The one-dimensional soft-Coulomb model of B³⁺

Two electrons on a continuous line repel by w(r) = 1/√(r² + 0.5625), in atomic units. A nucleus of charge 5 attracts each with v(x) = −5/√(x² + 0.5625). E is the lowest singlet, and E′ the lowest triplet.

Bounds, including those on v, orbital energies and Onsager's cost, are rounded outwards (lower ones down, upper ones up). Tabulated gaps and the percentage recovered come from the printed numbers.

Cutting the line at ±6 with Neumann conditions can only lower E, and v ≥ −0.827 outside. With one or two electrons out there, their repulsion dropped and the rest bounded as below, the energy is at least −5.315 − 0.827 = −6.142 or −2 × 0.827 = −1.654. So a lower bound for |x| < 6 holds on the whole line, up to −6.142.

At the nucleus, v(0) = −20/3. Inside the cuts, orbitals 1 to 3 have energies of at least −5.315, −3.264, −2.158. Dropping w gives E ≥ −2 × 5.315 = −10.630.

Onsager: w is positive definite, so the two electrons with countercharge 1.7 at 0 have energy ≥ 0, self-terms included. In place of their repulsion, v becomes −3.3/√(x² + 0.5625), at a cost of ½(2 + 1.7²)w(0) ≤ 3.260. The new levels inside the cuts give E ≥ −2 × 3.351 − 3.260 = −9.962, recovering 62% of w's effect (about 1.07).

A preliminary trial state gives E ≤ −9.56. Bazley's inequality w ≥ P[P(w + c)⁻¹P]⁻¹P − c holds for any projection P and shift c > 0. If P keeps the orbital products with energy under the cutoff −9.56 + c, all others stay at or above −9.56, and a finite matrix gives the bound. For the orbitals (1,1) alone, ⟨w⟩ ≈ 1.081 would become 1/0.5721 − 0.7 ≈ 1.048 at c = 0.7. The cutoff −8.86 keeps one singlet and gives −9.581. The best trial state's main configurations in the first eight orbitals have these uncertified weights.
orbitals | energy | in that matrix's lowest state | in the best trial state
(1,1) | −2 × 5.315 = −10.630 | 1.0000 | 0.9963
(1,3) | −5.315 − 2.158 = −7.473 | left out | 0.0021
(2,2) | −2 × 3.264 = −6.528 | left out | 0.0011
all others | – | under 0.0005 | 0.0005

Rayleigh–Ritz with walls at ±6 gives upper bounds, and gaps are relative to w's effect, 1.07.
c | cutoff | Neumann states | lower | upper | gap | time
0.7 | −8.86 | 1 | −9.581 | −9.547 | 3.2% | 20 ms
3 | −6.56 | 4 | −9.5623 | −9.5534 | 0.83% | 20 ms
7 | −2.56 | 29 | −9.56067 | −9.56000 | 0.063% | 30 ms
15 | 5.44 | 128 | −9.560500 | −9.560452 | 0.0045% | 40 ms
30 | 20.44 | 311 | −9.5604914 | −9.5604883 | 0.00029% | 90 ms
So −9.5604914 ≤ E ≤ −9.5604883. Even without w, the enclosures of the orbital energies would leave a gap of 9.9×10⁻⁷. The trial state has ⟨w⟩ ≈ 1.05 and largest natural occupations 1.997, 0.002, under 0.001, under 0.001.

The same method encloses the other state.
state | bound without w (inside the cuts) | main orbitals and weight | lower | upper | minus E
lowest triplet | −8.579 | (1,2), 99% | −7.8449887 | −7.8449857 | [1.7154996, 1.7155057]

Heavier nuclei give:
nuclear charge | E | E′ − E
6 | [−11.89443, −11.89442] | [2.02166, 2.02168]
7 | [−14.25615, −14.25613] | [2.30614, 2.30618]
9 | [−19.04069, −19.04067] | [2.82505, 2.82508]